Borromean windows of AAABB and its parts, in soft-core wells

Particles move in the three-dimensional continuum at zero total momentum, with H = Σkᵢpᵢ² + gΣxᵢⱼ v(rᵢⱼ), p = −i∇ and v(r) = 6 exp(−(r/0.4)²) − exp(−r²). Here k = ħ²/2m is 1 for A and 1/2 for B, and x is 1.1 for AA, 1 for AB and 0.53 for BB. Like particles are bosons. For AAA, AAB, ABB, AAAB, AABB and AAABB, numbered as written, bound the critical g above which H has negative spectrum. Which can be bound while none of their parts is?

Bounds are rounded outwards (lower ones down, upper ones up), which can only narrow a proved window. The table's ratios come from the printed bounds, and are also rounded outwards.

Counting nodes at zero energy shows that p² + gv first binds at g₀ ∈ [4.928, 4.9281]. So a pair binds at g₀(kᵢ + kⱼ)/x, which is in [8.960, 8.961] for AA, [7.392, 7.393] for AB and [9.298, 9.299] for BB.
If the kinetic energy T is at least Σaᵢⱼpᵢⱼ², with each pᵢⱼ conjugate to rᵢⱼ, then H ≥ 0 for g ≤ g₀ min(a/x). The naive shares (kᵢ + kⱼ)/(number of bodies − 1) drop each pair's overall motion, and Hall and Post's (kᵢ + kⱼ)(mᵢ + mⱼ)/Σm do not. Better still, take a simplex with squared edges Dᵢⱼ, put (Dⱼₗ − Dᵢₗ)/2Dᵢⱼ of each spectator's pₗ into pᵢⱼ, match T whenever pᵢ = −pⱼ and the rest vanish, and tune D until a is nearly proportional to x. Shares and their equations are exact rationals, used unrounded, and decimals of a/x are rounded down. In the other direction, a trial state has negative energy above g = ⟨T⟩/⟨−Σxv⟩.

AAA. For AA, the naive a/x = 10/11 gives 4.480, and Hall and Post's 40/33 gives 5.973.

AAB. For AA and AB, the naive a/x = (10/11, 3/4) gives 3.696, and Hall and Post's (10/11, 9/8) gives 4.480. Edges D₁₂ = 30 and D₁₃ = 24 give p₁₂ = (p₁ − p₂)/2 and p₁₃ = (p₁ − p₃)/2 − (1/8)p₂. Matching needs
a₁₂ + (25/32) a₁₃ = 2
(1/4) a₁₂ + (73/64) a₁₃ = 3/2
so T = (142/121) p₁₂² + (128/121) (p₁₃² + p₂₃²). Now a/x ≥ (1.066, 1.057), and nothing binds up to 5.208.

ABB. For AB and BB, the naive a/x = (3/4, 0.9433) gives 3.696, and Hall and Post's (9/10, 1.509) gives 4.435. Edges D₁₂ = 12 and D₂₃ = 11 give p₁₂ = (p₁ − p₂)/2 − (1/24)p₃ and p₂₃ = (p₂ − p₃)/2. Matching needs
(745/576) a₁₂ + (1/4) a₂₃ = 3/2
(121/288) a₁₂ + a₂₃ = 1
so T = (1440/1369) (p₁₂² + p₁₃²) + (764/1369) p₂₃². Now a/x ≥ (1.051, 1.052), and nothing binds up to 5.179.

AAAB. For AA and AB, the naive a/x = (20/33, 1/2) gives 2.464, and Hall and Post's (8/11, 9/10) gives 3.584. Edges D₁₂ = 44 and D₁₄ = 35 give p₁₂ = (p₁ − p₂)/2 and p₁₄ = (p₁ − p₄)/2 − (9/70)(p₂ + p₃). Matching needs
(3/2) a₁₂ + 0.7902 a₁₄ ≈ 2
(1/2) a₁₂ + 1.2759 a₁₄ ≈ 1.5
so T ≈ 0.8998 (p₁₂² + p₁₃² + p₂₃²) + 0.8230 (p₁₄² + p₂₄² + p₃₄²). Now a/x ≥ (0.8179, 0.8230), and nothing binds up to 4.030.

AABB. For AA, AB and BB, the naive a/x = (20/33, 1/2, 0.6289) gives 2.464, and Hall and Post's (20/33, 3/4, 1.257) gives 2.986. Edges D₁₂ = 67, D₁₃ = 56 and D₃₄ = 48 give p₁₂ = (p₁ − p₂)/2, p₁₃ = (p₁ − p₃)/2 − (11/112)p₂ − (1/14)p₄ and p₃₄ = (p₃ − p₄)/2. Matching needs
a₁₂ + 1.4314 a₁₃ ≈ 2
(1/4) a₁₂ + 1.4887 a₁₃ + (1/4) a₃₄ ≈ 1.5
(36/49) a₁₃ + a₃₄ = 1
so T ≈ 0.8665 p₁₂² + 0.7919 (p₁₃² + p₁₄² + p₂₃² + p₂₄²) + 0.4182 p₃₄². Now a/x ≥ (0.7877, 0.7918, 0.7891), and nothing binds up to 3.881.

AAABB. For AA, AB and BB, the naive a/x = (5/11, 3/8, 0.4716) gives 1.848, and Hall and Post's (0.5194, 9/14, 1.078) gives 2.559. Edges D₁₂ = 63, D₁₄ = 52 and D₄₅ = 43 give p₁₂ = (p₁ − p₂)/2, p₁₄ = (p₁ − p₄)/2 − (11/104)(p₂ + p₃) − (9/104)p₅ and p₄₅ = (p₄ − p₅)/2. Matching needs
(3/2) a₁₂ + 1.4678 a₁₄ ≈ 2
(1/2) a₁₂ + 1.6556 a₁₄ + (1/4) a₄₅ ≈ 1.5
1.0257 a₁₄ + a₄₅ ≈ 1
so T ≈ 0.7060 (p₁₂² + p₁₃² + p₂₃²) + 0.6411 (p₁₄² + p₁₅² + p₂₄² + p₂₅² + p₃₄² + p₃₅²) + 0.3424 p₄₅². Now a/x ≥ (0.6418, 0.6410, 0.6460), and nothing binds up to 3.158.

Sums of correlated Gaussians (their number and time in brackets) give upper bounds. The last column is the critical g relative to the g at which one of the cluster's pairs first binds, so it is at most 1.
cluster | critical g ≥ | ≤, small basis | ≤, large basis | ratio
AAA | 5.973 | 7.324 (8, 0.1 s) | 7.271 (32, 2.0 s) | [0.666, 0.812]
AAB | 5.208 | 6.500 (8, 0.08 s) | 6.351 (32, 0.8 s) | [0.704, 0.860]
ABB | 5.179 | 6.437 (8, 0.09 s) | 6.300 (32, 1 s) | [0.700, 0.853]
AAAB | 4.030 | 5.434 (6, 0.1 s) | 5.325 (28, 3.6 s) | [0.545, 0.721]
AABB | 3.881 | 5.185 (10, 0.2 s) | 5.131 (48, 5.6 s) | [0.524, 0.695]
AAABB | 3.158 | 4.441 (6, 0.6 s) | 4.359 (28, 13 s) | [0.427, 0.590]
AAA is bound with no bound part for 7.271 < g ≤ 8.960. AAB is bound with no bound part for 6.351 < g ≤ 7.392. ABB is bound with no bound part for 6.300 < g ≤ 7.392. AAAB has negative spectrum before any pair does, but AAB is only excluded up to 5.208, so which of them binds first is undecided. AABB is bound with no bound part for 5.131 < g ≤ 5.179. AAABB has negative spectrum before any pair does, but AABB is only excluded up to 3.881, so which of them binds first is undecided.